Certified bond orders and spin correlations of a 10-site piece of the square lattice in the attractive Hubbard model

The sites, with one orbital each, lie on a square grid:

 1   2
 3   4   5
     6   7   8
         9  10

The 12 nearest-neighbour bonds are 1–2, 3–4–5, 6–7–8, 9–10, 1–3, 2–4, 4–6, 5–7, 7–9 and 8–10. The Hamiltonian is H = −t Σ hᵢⱼ + U Σ nᵢ↑nᵢ↓, where hᵢⱼ = Σσ (c†ᵢσ cⱼσ + h.c.) hops along a bond. Here t = 1 and U = −2, so energies are in units of t.

Consider the lowest state of this finite lattice model with 10 electrons and total spin S = Sᶻ = 0, or the equal mixture if there are several. We bound its expectation values of nine local operators X, such as h₁₂, n₄↑n₄↓ and S₁·S₂. A bond's order is ⟨hᵢⱼ⟩/2.

Bounds are rounded outwards (lower ones down, upper ones up, after a tiny safety margin that can shift even round values). Ratios and percentages come from the printed numbers.

The one-electron levels are ±2.613, ±2, ±1.082 and 0 (four times), so 10 free electrons leave an open shell, with four in the four orbitals at 0. A Lanczos vector of spin 0 over 63,504 determinants shows that the lowest singlet has ⟨H⟩ ≤ −17.9886, against −17.5151 for the best determinant found, a correlation energy of 0.4735. So that singlet's ⟨X⟩ lies between the least and greatest values over all moments that obey its ceiling on ⟨H⟩, make ⟨A†B⟩ a positive semidefinite matrix, and have ⟨A†Z⟩ = 0 for Z = Σnᵢ − 10 and the total Sᶻ and S⁺. They are also invariant under spin rotations, particle–hole conjugation and the 16 permutations of the sites that preserve H. A and B run over 1, cᵢσ, nᵢ, nᵢ↑nᵢ↓, cᵢ↑cᵢ↓ and the spins Sᵢ and the families below, together with adjoints, spin-rotated images and i ↔ j.

level | added | moments | ⟨H⟩ ≥ | room under the ceiling | room/correlation energy | seconds for all X
1 | nᵢ↓cᵢ↑ on the 10 sites | 83 | −18.8288 | 0.8402 | 177% | 1.1
2 | c†ⱼ↓cᵢ↑cᵢ↓ on the 12 bonds; nᵢcⱼ↑ on the 12 bonds; c†c and cc on all 45 pairs (the D, Q and G conditions) | 439 | −18.1209 | 0.1323 | 28% | 7.5
3 | c†ₖ↓cᵢ↑cᵢ↓ on the 14 pairs i, k two bonds apart; nᵢcₖ↑ on the 14 pairs i, k two bonds apart; Sᶻᵢcⱼ↑ + S⁻ᵢcⱼ↓ on the 12 bonds; the spin-½ parts of c†cc, one factor per site, on the 20 connected triples | 1394 | −18.0267 | 0.0381 | 8.0% | 67
4 | stationarity conditions, ⟨[H, A†B]⟩ = 0, true of any eigenstate, for A and B of the form cᵢ↑ or nᵢ↓cᵢ↑ | 1394 | −18.0258 | 0.0372 | 7.9% | 63

Each end of each interval on ⟨X⟩ has its own verified certificate.

X | level 1 | level 2 | level 3 | level 4 | symmetry-averaged trial state
h₁₂ | [0.58, 1.38] | [0.86, 1.21] | [0.954, 1.145] | [1.022, 1.094] | 1.063
h₂₄ | [0.24, 1.16] | [0.55, 0.94] | [0.645, 0.851] | [0.714, 0.777] | 0.746
h₄₅ | [0.48, 1.01] | [0.74, 0.96] | [0.804, 0.921] | [0.843, 0.893] | 0.872
h₁₂ − h₂₄ | [−0.50, 1.10] | [−0.04, 0.63] | [0.119, 0.486] | [0.250, 0.375] | 0.317
n₄↑n₄↓ | [0.14, 0.45] | [0.283, 0.380] | [0.3019, 0.3550] | [0.3143, 0.3375] | 0.3258
n₅↑n₅↓ | [0.19, 0.49] | [0.332, 0.428] | [0.3538, 0.4076] | [0.3643, 0.3918] | 0.3795
S₁·S₂ | [−0.32, 0.32] | [−0.126, −0.052] | [−0.1080, −0.0688] | [−0.0943, −0.0838] | −0.0893
S₂·S₄ | [−0.32, 0.32] | [−0.082, −0.014] | [−0.0638, −0.0322] | [−0.0537, −0.0416] | −0.0472
S₂·S₅ | [−0.27, 0.17] | [−0.027, 0.014] | [−0.0120, 0.0040] | [−0.0110, 0.0035] | −0.0023

Level 3 proves that ⟨h₁₂⟩ > ⟨h₂₄⟩. Subtracting level 4's intervals of h₁₂ and h₂₄ would give [0.245, 0.380], 1.08 times as wide as bounding the difference itself. Stationarity narrows the intervals by 9% for S₂·S₅ up to 73% for S₁·S₂.

A worse trial state raises the ceiling. At level 3 the interval for h₂₄ then grows like this:

ceiling raised by | room | interval | width/√room
0 | 0.0381 | [0.645, 0.851] | 1.1
0.04 | 0.0781 | [0.597, 0.891] | 1.1
0.1 | 0.1381 | [0.544, 0.935] | 1.1
0.6 | 0.6381 | [0.284, 1.115] | 1.0

From the first row to the third, the width goes as the room to the power 0.50, near the ½ expected if the least energy at fixed ⟨X⟩ is quadratic in ⟨X⟩.